Grand potential of free fermions on the rutile net with two types of bond at T = 1

The infinite rutile net has sites A to F in each cell (r₁,r₂,r₃). With a bare letter meaning cell 0, the bonds of type 1 are the translates of A–D, A–D(0,0,−1), A–E, A–E(0,0,−1), B–F, B–F(0,0,−1), C–F and C–F(0,0,−1); those of type 2 are the translates of A–B(1,0,0), A–C(0,−1,0), D–F(1,−1,0) and E–F. Spinless fermions hop with the one-particle matrix h, whose elements are −1 on type 1 and −2 on type 2, at zero chemical potential. With Boltzmann's constant 1, bound W = −T ln 2 − Ω, where Ω is the grand potential per site.

Bounds are rounded outwards (lower ones down, upper ones up), and the gaps between them come from the printed numbers.

Over h's eigenvalues ε, Ω = ⟨ε⟩/2 − T⟨ln 2cosh(ε/2T)⟩. So W is the mean of g(x) = ln cosh((1/2)√x) over the spectrum of x = h². As a sum of T ln(1 + x/ν²) over Matsubara frequencies ν, g has derivatives of alternating sign. The absolute entries of h map the site weights (3, 2, 2, 2, 2, 3) to (16, 12, 12, 12, 12, 16), at most 6 times as much, so x ≤ 36.

Summing the squares in a row of hᵏ gives the diagonal of h²ᵏ.
At A and F, h²: 2×2² + 4×1² = 12; h⁴: 12² + 10×2² = 184; h⁶: 2×28² + 4×18² + 4×6² + 18×4² + 16×2² = 3360; h⁸: 184² + 2×64² + 8×56² + 4×16² + 20×8² + 10×4² = 69600.
At B, C, D and E, h²: 2² + 2×1² = 6; h⁴: 6² + 4² + 9×2² + 4×1² = 92; h⁶: 28² + 2×18² + 2×6² + 9×4² + 8×2² = 1680.

For k = 0, 1, …, the moments mₖ = ⟨xᵏ⟩ begin 1, 8, 368/3, 2240, 46400, 1050368, 75934208/3, 637970432. The means of (36 − x)xᵏ begin 28, 496/3, 2176, 34240, 620032, 37505536/3.

A Gauss, Radau or Lobatto rule replaces the spectrum by a few weighted nodes with the same moments up to order K, fixing none, one or both ends of x's range as nodes. The others are the roots of a polynomial that is orthogonal under the weight which vanishes at those ends. The rule integrates a Hermite interpolant of g, whose remainder has one sign, so rules with a node at 0 give lower bounds and the others upper bounds.
K = 1: Lobatto gives (7/9) g(0) + (2/9) g(36), so W ≥ 0.513.
   Gauss gives g(8), so W ≤ 0.779.
K = 2: Radau gives (11/23) g(0) + (12/23) g(46/3), so W ≥ 0.670.
   Radau gives (147/158) g(124/21) + (11/158) g(36) ≈ 0.564 + 0.161, so W ≤ 0.725.
K = 3: Lobatto gives 0.42883 g(0) + 0.55004 g(408/31) + (101/4779) g(36) ≈ 0 + 0.6309 + 0.0488, so W ≥ 0.679.
   Gauss, from the roots of 33x² − 708x + 1616, gives 0.6677 g(2.597) + 0.332281 g(18.8578) ≈ 0.1967 + 0.4954, so W ≤ 0.693.
K = 4: Radau, from the roots of 101x² − 3390x + 23700, gives 0.37845 g(0) + 0.48809 g(9.927) + 0.13346 g(23.637) ≈ 0 + 0.4511 + 0.2329, so W ≥ 0.6840.
   Radau, from the roots of 1181x² − 21057x + 32556, gives 0.5789 g(1.710) + 0.409996 g(16.1197) + 0.01114 g(36) ≈ 0.11581 + 0.54620 + 0.02573, so W ≤ 0.6878.
K = 5: Lobatto, from the roots of 2713x² − 82048x + 518004, gives 0.3669 g(0) + 0.4494350 g(8.979711) + 0.17962099 g(21.262825) + 0.0040265 g(36) ≈ 0 + 0.3837767 + 0.2914037 + 0.0092985, so W ≥ 0.68447.
   Gauss, from the roots of 6727x³ − 254568x² + 2195988x − 1409376, gives 0.458133 g(0.697090) + 0.4497761 g(11.90952) + 0.0920911 g(25.2361) ≈ 0.038812 + 0.478374 + 0.168084, so W ≤ 0.68527.
K = 6: Radau, from the roots of 44043x³ − 2235566x² + 33470952x − 142712184, gives 0.3540 g(0) + 0.3424 g(7.348) + 0.252525 g(16.2152) + 0.05108 g(27.20) ≈ 0 + 0.24878 + 0.33786 + 0.09807, so W ≥ 0.68471.
   Radau, from the roots of 3848811x³ − 132346076x² + 1019223528x − 439637520, gives 0.4265 g(0.4582) + 0.4441 g(10.76) + 0.127069 g(23.1696) + 0.002281 g(36) ≈ 0.02398 + 0.43695 + 0.21877 + 0.00527, so W ≤ 0.68497.

Gaps are relative to the last row's midpoint, W ≈ 0.685, and K = 9 is skipped.
K | W ≥ | W ≤ | gap/W
6 | 0.68471 | 0.68497 | 0.038%
7 | 0.684747 | 0.684804 | 0.0083%
8 | 0.684765 | 0.684785 | 0.0029%
10 | 0.6847704 | 0.6847721 | 0.00025%
11 | 0.68477067 | 0.68477113 | 6.7×10⁻⁵%
These rules and 14 exact moments took 0.9 s. The high-temperature series begins 1 − 23/36 + 7/9 − 2465/2016 ≈ −0.08383, with growing terms from the second on. Over a range of T, K = 8 gives:
T | W ≥ | W ≤
4 | 0.240709 | 0.240710
2 | 0.437822 | 0.437823
1 | 0.684765 | 0.684785
1/2 | 0.8833 | 0.8845
1/4 | 0.9957 | 1.0037

The derivatives of ½√x tanh(√x/2T) and of √x alternate too. At K = 11, the first gives the energy −1.0289778 ≤ ⟨H − μN⟩ ≤ −1.0289724 per site, hence for the entropy s = (⟨H − μN⟩ − Ω)/T, 0.3489400 ≤ s ≤ 0.3489460. The second gives −1.139 ≤ Ω ≤ −1.110 at T = 0.